Magnetization steps of spins 1 on a 14-site fragment of the simple cubic lattice

All 14 sites have spin s = 1. H = Σ J Sᵢ·Sⱼ over 17 bonds:
J = 1 on 1–2, 1–3, 2–4, 3–4, 3–5, 3–12, 4–6, 5–6, 7–8, 7–9, 8–10, 9–10, 9–12, 9–13, 10–14, 11–12, 13–14
Bound the lowest energy E(S) of each total spin. With M the total Sᶻ, which M are provably the ground state's in H − hM?

Bounds on E(S) are rounded outwards (lower ones down, upper ones up), and the largest ε is rounded up. Gaps, steps and percentages come from the printed numbers.

The polarized state has E(14) = 17×1 = 17. A magnon Σ uᵢS⁻ᵢ lowers this by ε if εuᵢ = Σⱼ J sⱼ(uᵢ − uⱼ). Here Σⱼ J sⱼ is 2 on {1,2,5,6,7,8,13,14}, 4 on {3,9}, 3 on {4,10,12} and 1 on {11}, which leads to ε(ε − 1)²(ε − 2)(ε − 3)²(ε⁴ − 11ε³ + 38ε² − 43ε + 5)(ε⁴ − 13ε³ + 56ε² − 89ε + 35) = 0. The largest ε is the top root of ε⁴ − 13ε³ + 56ε² − 89ε + 35, just under 5.8692. With each spin split into 2s spins 1/2, magnons are bosons whose hard cores and SᶻSᶻ repulsion (J > 0) only raise the energy, so E(14 − k) ≥ 17 − 5.8692k, and ε is the saturation field.

For S = 12, split H − 5.5M into solvable pieces, whose minima add up to a lower bound. S(A) sums the spins on the sites A, and a ⊗ b → c gives the sizes of two spins and of their sum. M′ is a piece's own M:
  S₁·S₂ − 2.25M′ is least at 1 ⊗ 1 → 2: 1 − 2.25×2 = −3.5; likewise S₅·S₆, S₇·S₈ and S₁₃·S₁₄
  0.5 S₁₁·S₁₂ − M′ is least at 1 ⊗ 1 → 1: 0.5×(−1) − 1×1 = −1.5
  0.75 S₃·S(1,5) − 2.25M′ is least at 1 ⊗ 2 → 2: 0.75×(−1) − 2.25×2 = −5.25; likewise S₉·S(7,13)
  0.75 S₃·S(4,12) − 1.5M′ is least at 1 ⊗ 2 → 1: 0.75×(−3) − 1.5×1 = −3.75; likewise S₉·S(10,12)
  0.25 S₃·S(1,4,5) − M′ is least at 1 ⊗ 3 → 3: 0.25×(−1) − 1×3 = −3.25; likewise S₉·S(7,10,13)
  S₄·S(2,6) − 3M′ is least at 1 ⊗ 2 → 2: −1 − 3×2 = −7; likewise S₁₀·S(8,14)
  0.25 S₁₂·S(3,11) − 0.75M′ is least at 1 ⊗ 2 → 2: 0.25×(−1) − 0.75×2 = −1.75; likewise S₁₂·S(9,11)
Bonds in several pieces get their full J: 0.75 + 0.25 = 1 on 1–3, 3–4, 3–12; 0.5 + 2×0.25 = 1 on 11–12 (and bonds equivalent by symmetry). The pieces' fields total 2×2.25 + 1 = 5.5 on 1, 5, 7, 13; 3 + 2.25 = 5.25 on 2, 6, 8, 14; 2.25 + 1.5 + 1 + 0.75 = 5.5 on 3, 9; 3 + 1.5 + 1 = 5.5 on 4, 10; 1 + 2×0.75 = 2.5 on 11; 2×1.5 + 1 + 2×0.75 = 5.5 on 12. The field missing on single spins costs at most 4×0.25×1 + 3×1 = 4. The sum is −4×3.5 − 1.5 − 2×5.25 − 2×3.75 − 2×3.25 − 2×7 − 2×1.75 − 4 = −61.5, so at M = S, E(S) ≥ −61.5 + 5.5S.

A moment bound minimizes ⟨H⟩ requiring only ⟨O†O⟩ ≥ 0 for spin polynomials O of a given degree (at degree 3, scalars and vectors on connected sites), and that S² acts as S(S+1) in the moments used. From degree 2 it also uses two facts about a sector's lowest state: ⟨[H, Sᵢ·Sⱼ×Sₖ]⟩ = 0, and ⟨[O, [H, O]]⟩ ≥ 0 for O = Σ c Sᵢ·Sⱼ. At S = 12 the sizes are 28 (<0.1 s), 888 (1 s) and 2089 (5 s) moments. Certified bounds on E(S), with the pieces retuned for each S:
S | multiplets | magnons ≥ | pieces ≥ | degree 1 ≥ | degree 2 ≥ | degree 3 ≥ | trial ≤
13 | 13 | 11.130 | 10.714 | −5.980 | 10.907 | 11.130 | 11.131
12 | 91 | 5.261 | 4.500 | −10.349 | 5.456 | 5.668 | 5.690
11 | 441 | −0.608 | −0.667 | −14.274 | 0.613 | 0.892 | 0.995
10 | 1638 | −6.477 | −5.572 | −17.782 | −3.628 | −3.347 | −3.267
9 | 4914 | −12.346 | −10.000 | −20.902 | −7.301 | −6.983 | −6.814
8 | 12,285 | −18.216 | −13.572 | −23.653 | −10.492 | −10.159 | −10.023
7 | 26,091 | −24.085 | −16.556 | −26.052 | −13.257 | −12.923 | −12.738
6 | 47,619 | −29.954 | −19.400 | −28.113 | −15.636 | −15.313 | −15.130
5 | 75,075 | −35.823 | −21.334 | −29.849 | −17.655 | −17.354 | −17.161
4 | 102,102 | −41.692 | −22.500 | −31.268 | −19.327 | −19.060 | −18.868
3 | 118,482 | −47.562 | −23.334 | −32.381 | −20.655 | −20.435 | −20.261
2 | 113,841 | −53.431 | −24.000 | −33.200 | −21.635 | −21.472 | −21.321
1 | 83,097 | −59.300 | −24.000 | −33.736 | −22.264 | −22.154 | −22.047
0 | 30,537 | −65.169 | −24.000 | −34.001 | −22.538 | −22.466 | −22.452

Relative to the spectrum's width, about 17 + 22.452 = 39.452, the worst gaps to the trial energies are 108% for magnons (at S = 0), 11% for pieces (at S = 6), 43% for degree 1 (at S = 13), 1.3% for degree 2 (at S = 7) and 0.49% for degree 3 (at S = 5).

M = S is lowest wherever its trial energy − hS is below the lower bound − hS′ of every other spin S′. That proves these steps below saturation:
  M = 0 between h = 0 and −22.154 + 22.452 = 0.298
  M = 1 between h = −22.047 + 22.466 = 0.419 and −21.472 + 22.047 = 0.575
  M = 2 between h = −21.321 + 22.154 = 0.833 and −20.435 + 21.321 = 0.886
  M = 7 between h = −12.738 + 15.313 = 2.575 and −10.159 + 12.738 = 2.579
  M = 8 between h = −10.023 + 12.923 = 2.9 and −6.983 + 10.023 = 3.04
  M = 9 between h = −6.814 + 10.159 = 3.345 and −3.347 + 6.814 = 3.467
  M = 10 between h = −3.267 + 6.983 = 3.716 and 0.892 + 3.267 = 4.159
  M = 11 between h = 0.995 + 3.347 = 4.342 and 5.668 − 0.995 = 4.673
  M = 12 between h = 5.69 − 0.892 = 4.798 and 11.13 − 5.69 = 5.44
  M = 13 between h = 11.131 − 5.668 = 5.463 and 17 − 11.131 = 5.869
The widest of these, at 6/7 of the full M, spans 11% of the saturation field. The table leaves M = 3, 4, 5 and 6 undecided. The graph is bipartite, so Lieb–Mattis gives S = 0 at h = 0 without any numerics.